An off-centre donor in a parabolic well and a perpendicular magnetic field

The confinement has ω_z = 1, and B = 3 lies along z. In effective atomic units and without spin, H = ½(p + A)² + ½(z − 1)² − 1/r, with A = (−1.5y, 1.5x, 0). Enclose E, the lowest level with L_z = m = −2, in the 3D continuum.

Bounds, including intermediate ones, are rounded outwards (lower ones down, upper ones up), and each ε up to which W ≥ 0 is proved is rounded down. Gaps and percentages come from the printed numbers.

In this sector H = H₀ − 1/r with H₀ = ½p² + 1.125ρ² + ½z² − z − 2.5, where ρ² = x² + y². Its transverse frequency is 1.5. Its spectrum in the sector starts at E₀ = 3·1.5 + 0.5·1 − 3 = 2.

Dropping the harmonic terms leaves the Coulomb level n = 3, so E ≥ −1/18 − 3. By the diamagnetic inequality, 0.255(p + A)² − 1/r ≥ −0.5/0.51. The rest of H is at least 1.0849, so E ≥ 0.1045. The tangent 1.125ρ² ≥ 2.923 − 1.89875/ρ² turns |m| = 2 into 0.45 and n into 1.45, so dropping the well in z, E ≥ −0.3149. Giving 0.07p² to the attraction puts its level n = 3 at −(1/18)/0.14. Then H₀ − 0.07p² starts at 5·√0.86 − 3 ≥ 1.6368. Together, E ≥ 1.2399. From above, the trial function r² e^(−λr) with nℓ = 3d has ⟨H⟩ = 0.5λ² − (1/3)λ − 2.5 + 14.5/λ², and λ = 2.4 gives E ≤ 2.0974.

To prove E ≥ ε, show that H − ε has no negative eigenvalue. For a share t of the kinetic energy, write H − ε = [t(p² + λ²)/2 − 1/r] + W. The bracket is diagonal in the Sturmians, which are Coulomb functions with the common exponent λ and ⟨1/r⟩ = 1. Its entries are tλn − 1, with n = radial nodes + ℓ + 1, so only the first few are negative. If W ≥ 0, then W ≥ WP(PWP)⁻¹PW for any projector P (Aronszajn), and with P on a few Sturmians that leaves a finite matrix. For one function φ, with w = ⟨s, Wφ⟩ on each Sturmian s, the determinant changes sign, so that one negative eigenvalue is lifted, if ⟨φ, Wφ⟩ + Σw²/(tλn − 1) < 0. Sturmians left out of a table have w = 0.

Take t = 0.121, λ = 2.5 and ε = 1.309. Then H₀ − 0.0605p² starts at 5·√0.879 − 3 ≥ 1.6877. That is at least ε + tλ²/2 = 1.687125, so W ≥ 0. For the single Sturmian φ with nℓ = 3d,
  Wφ = [6.5925/r − 6.934 + 1.125ρ² + ½z² − z]φ.
The table has each operator's element between s and φ at λ = 1. By scaling, w is their sum with the weights −6.934/2.5 = −2.7736, 1.125/2.5³ = 0.072, 0.5/2.5³ = 0.032 and −1/2.5² = −0.16, plus 6.5925 for s = φ.
s (nℓ) | overlap | ρ² | z² | z | w | tλn − 1 | w²/(tλn − 1)
3d | 3 | 36 | 6 | 0 | 1.056 | −0.0925 | −12.06
4d | −√6/2 | −18√6 | −3√6 | 0 | −0.01274 | 0.21 | 7.7e-4
4f | 0 | 0 | 0 | 2√6 | −0.7838 | 0.21 | 2.925
5d | 0 | 36√21/7 | 6√21/7 | 0 | 1.823 | 0.5125 | 6.485
5f | 0 | 0 | 0 | −√3 | 0.2771 | 0.5125 | 0.1498
5g | 0 | −30√7/7 | 30√7/7 | 0 | −0.4536 | 0.5125 | 0.4015
6d | 0 | −9√14/7 | −3√14/14 | 0 | −0.3720 | 0.815 | 0.1698
6g | 0 | 3√70/7 | −3√70/7 | 0 | 0.1434 | 0.815 | 0.02523
The last column and ⟨φ, Wφ⟩ = 1.056 add up to −0.85 < 0. That lifts the bracket's only negative entry, so E ≥ 1.309.

Now P takes all Sturmians with n ≤ N. The upper bound is Rayleigh–Ritz's in the same shells, with its own λ, and both are checked in interval arithmetic.
N | functions | λ | t | lower | upper | gap/binding | seconds, given λ
3 | 1 | 2.7 | 0.11 | 1.316 | 2.10 | 1.2 | 0.02
4 | 3 | 3.5 | 0.076 | 1.340 | 1.74 | 0.63 | 0.01
5 | 6 | 2.8 | 0.0995 | 1.353 | 1.54 | 0.30 | 0.02
7 | 15 | 4 | 0.0602 | 1.3655 | 1.397 | 0.050 | 0.02
9 | 28 | 4 | 0.05989 | 1.36876 | 1.3717 | 0.0047 | 0.02
12 | 55 | 4 | 0.05985 | 1.369185 | 1.369286 | 1.6e-4 | 0.05
16 | 105 | 4 | 0.05985 | 1.3692265 | 1.36923283 | 1.0e-5 | 0.1
22 | 210 | 6 | 0.03 | 1.3692326108 | 1.3692326125 | 2.7e-9 | 0.08
The binding energy obeys 0.6307673875 ≤ E₀ − E ≤ 0.6307673892, and relative gaps use its lower end. The earlier lower bounds fall short of the best upper one by 701% (free atom), 201% (diamagnetic inequality), 267% (tangent), 21% (shared kinetic energy) and 9.5% (one-function projection). For a host like InP (mass 0.08, permittivity 12.5) the energy unit is 13.9 meV, so this level lies about 8.77 meV below E₀ at 28.9 T.

Keeping only the lowest angular momenta, at N = 12 and the same λ, with t searched afresh:
max ℓ | its weight in ψ at N = 22 (uncertified) | lower | upper
2 | 0.6505 | 1.311 | 1.80
3 | 0.2346 | 1.354 | 1.57
4 | 0.0841 | 1.3664 | 1.443
5 | 0.0232 | 1.3686 | 1.395
6 | 0.0059 | 1.36907 | 1.3769

At N = 12 and λ = 4, a small t leaves more Sturmians with tλn < 1, and a large t makes W ≥ 0 fail sooner:
t | 1/(tλ) | W ≥ 0 is proved up to ε = | lower
0.006 | 41.7 | 1.9369 | none found
0.01 | 25.0 | 1.8949 | none found
0.03 | 8.33 | 1.6844 | 1.3650
0.05985 | 4.18 | 1.3692 | 1.369185
0.11 | 2.27 | 0.8369 | 0.836

The best Ritz function's moments (uncertified), with the first trial's in brackets, are ⟨1/r⟩ ≈ 0.655 (0.800), ⟨ρ²⟩ ≈ 1.90 (2.08), ⟨z²⟩ ≈ 1.16 (0.347) and ⟨z⟩ ≈ 0.825 (0).

Other levels, bounded the same way:
sector | level | lower | upper | level − E ≥ | ≤
m = 0 | 1 | 0.82003 | 0.82004 | −0.54921 | −0.54919
m = −1 | 1 | 1.23285 | 1.23286 | −0.13639 | −0.13637
m = −3 | 1 | 1.44674 | 1.44677 | 0.07750 | 0.07754

Varying the offset, which leaves E₀ the same:
offset | binding at least | at most
0.1 | 0.72897 | 0.72898
0.6 | 0.69151 | 0.69152
1 | 0.63076 | 0.63077
1.3 | 0.57538 | 0.57541